Weighted Anderson clusters for the spin-½ Heisenberg chain of linear tetramers

Each cell n ∈ ℤ has spins aₙ, bₙ, cₙ and dₙ of length ½ (ħ = 1), and

H = Σₙ [−aₙ·bₙ − cₙ·dₙ + 0.5 bₙ·cₙ + 2 dₙ·aₙ₊₁].

Bound the ground-state energy per cell, e, by sharing each coupling among its copies in a finite cluster, equally and then optimally.

Gaps and percentage ranges come from the printed, rounded bounds, and the ranges are rounded outwards (lower ends down, upper ends up).

If the translates of K add up to H, then e is at least K's lowest level. All bounds are verified and rounded outwards. On the consecutive sites b₁, c₁, d₁, a₂, b₂ (written b₁…b₂), equal shares give

K = −a₂·b₂ − c₁·d₁ + (1/2) b₁·c₁ + 2 d₁·a₂.

The sectors of K begin at −2.016 for total spin ½ (5 multiplets), −1.502 for 3/2 (4) and 0.125 for 5/2 (1). So e ≥ −2.016.

On a₁…b₂, equal shares give

K = −(1/2) (a₁·b₁ + a₂·b₂) − c₁·d₁ + (1/2) b₁·c₁ + 2 d₁·a₂.

The sectors of K begin at −2.003 for total spin 0 (5 multiplets), −2.0234 for 1 (9), −1.584 for 2 (5) and 0.125 for 3 (1). So e ≥ −2.024.

The lowest multiplet has ⟨a₁·b₁⟩ = 0.19 and ⟨a₂·b₂⟩ = 0.09. To first order, moving part of a negative coupling to a copy with a lower mean raises the level. Optimizing and rounding gives

K = −0.25 a₁·b₁ − 0.75 a₂·b₂ − c₁·d₁ + 0.5 b₁·c₁ + 2 d₁·a₂.

The sectors of K begin at −1.987 for total spin 0, −2.00781 for 1, −1.539 for 2 and 0.125 for 3. So e ≥ −2.0079. This cluster's −2.0071 in the table below uses the shares before rounding.

Matrix-product states of bond dimension χ give e ≤ −1.926 (χ = 2), −1.9996 (χ = 4), −2.000842 (χ = 8) and −2.000843 (χ = 16 to 48). For 14 of the 36 clusters tried, picked by their results, the table has the lower bound with equal shares, that level's total spin, and the bound with optimized shares. A gap is the distance to −2.000843 as a fraction of |e| ≈ 2.000843.

cluster | spins | states | equal shares | total spin | gap | optimized | gap | time
b₁…b₂ | 5 | 32 | −2.016 | ½ | 0.76% | −2.016 | 0.76% | 0.01 s
a₁…b₂ | 6 | 64 | −2.024 | 1 | 1.2% | −2.0071 | 0.31% | 0.02 s
c₁…a₃ | 7 | 128 | −2.033 | ½ | 1.6% | −2.0047 | 0.19% | 0.06 s
c₁…b₃ | 8 | 256 | −2.0077 | 0 | 0.34% | −2.0045 | 0.18% | 0.09 s
b₁…b₃ | 9 | 512 | −2.0084 | ½ | 0.38% | −2.00159 | 0.037% | 0.1 s
a₁…b₃ | 10 | 1024 | −2.018 | 1 | 0.86% | −2.00128 | 0.022% | 0.2 s
b₁…c₃ | 10 | 1024 | −2.0093 | 0 | 0.42% | −2.00159 | 0.037% | 0.2 s
c₁…d₃ | 10 | 1024 | −2.018 | 1 | 0.86% | −2.00128 | 0.022% | 0.2 s
d₁…a₄ | 10 | 1024 | −2.034 | 0 | 1.7% | −2.0031 | 0.11% | 0.2 s
c₁…a₄ | 11 | 2048 | −2.020 | ½ | 0.96% | −2.00116 | 0.016% | 0.2 s
c₁…b₄ | 12 | 4096 | −2.0033 | 0 | 0.12% | −2.00114 | 0.015% | 0.5 s
b₁…b₄ | 13 | 8192 | −2.0059 | ½ | 0.25% | −2.000922 | 0.0039% | 0.7 s
a₁…b₄ | 14 | 16384 | −2.015 | 1 | 0.71% | −2.000898 | 0.0027% | 2 s
c₁…d₄ | 14 | 16384 | −2.015 | 1 | 0.71% | −2.000898 | 0.0027% | 2 s

So −2.000898 ≤ e ≤ −2.000843. The lower bound comes from the row a₁…b₄, by a separate certificate that is not printed. Optimized, b₁…b₃ already beats the −2.0033 of twelve spins with equal shares. On c₁…a₄ optimizing gains 0.01884. With the rest kept equal, reweighting aₙ·bₙ and cₙ·dₙ alone recovers 8% of the unrounded gain; bₙ·cₙ alone, 1%; dₙ·aₙ₊₁ alone, 49% (separate gains need not add up).

On c₁…d₄, the rounded shares below, listed from left to right, prove e ≥ −2.00116. This cluster's −2.000898 in the table above uses the shares before rounding. At the optimum, some state of the lowest level gives all copies of a term one mean. The means are uncertified.

term | copies' means at equal shares | new shares | common mean at the optimum | trial state
aₙ·bₙ | 0.12, 0.11, 0.12 | −0.3, −0.5, −0.2 | 0.116 | 0.115
cₙ·dₙ | 0.11, 0.09, 0.09, 0.21 | −0.2, −0.5, −0.3, 0 | 0.115 | 0.115
bₙ·cₙ | −0.71, −0.71, −0.63 | 0.25, 0.25, 0 | −0.704 | −0.704
dₙ·aₙ₊₁ | −0.71, −0.72, −0.72 | 0.5, 1.01, 0.49 | −0.709 | −0.709

The classical energy is −1.125, so fluctuations deepen it by 77.8 to 77.9%. Linear spin-wave theory gives −1.6785, above [−2.000898, −2.000843].

With coupling J on dₙ·aₙ₊₁, the cluster a₁…b₂ has these rounded best shares. The upper bounds use χ ≤ 16.

J | equal-share bound | shares of aₙ·bₙ | e ≥ | e ≤
0.5 | −1.0014 | −0.5, −0.5 | −1.0014 | −0.9916
1 | −1.324 | −0.3, −0.7 | −1.3195 | −1.3106
3 | −2.750 | −0.125, −0.875 | −2.7241 | −2.7197
4 | −3.486 | 0, −1 | −3.4565 | −3.4508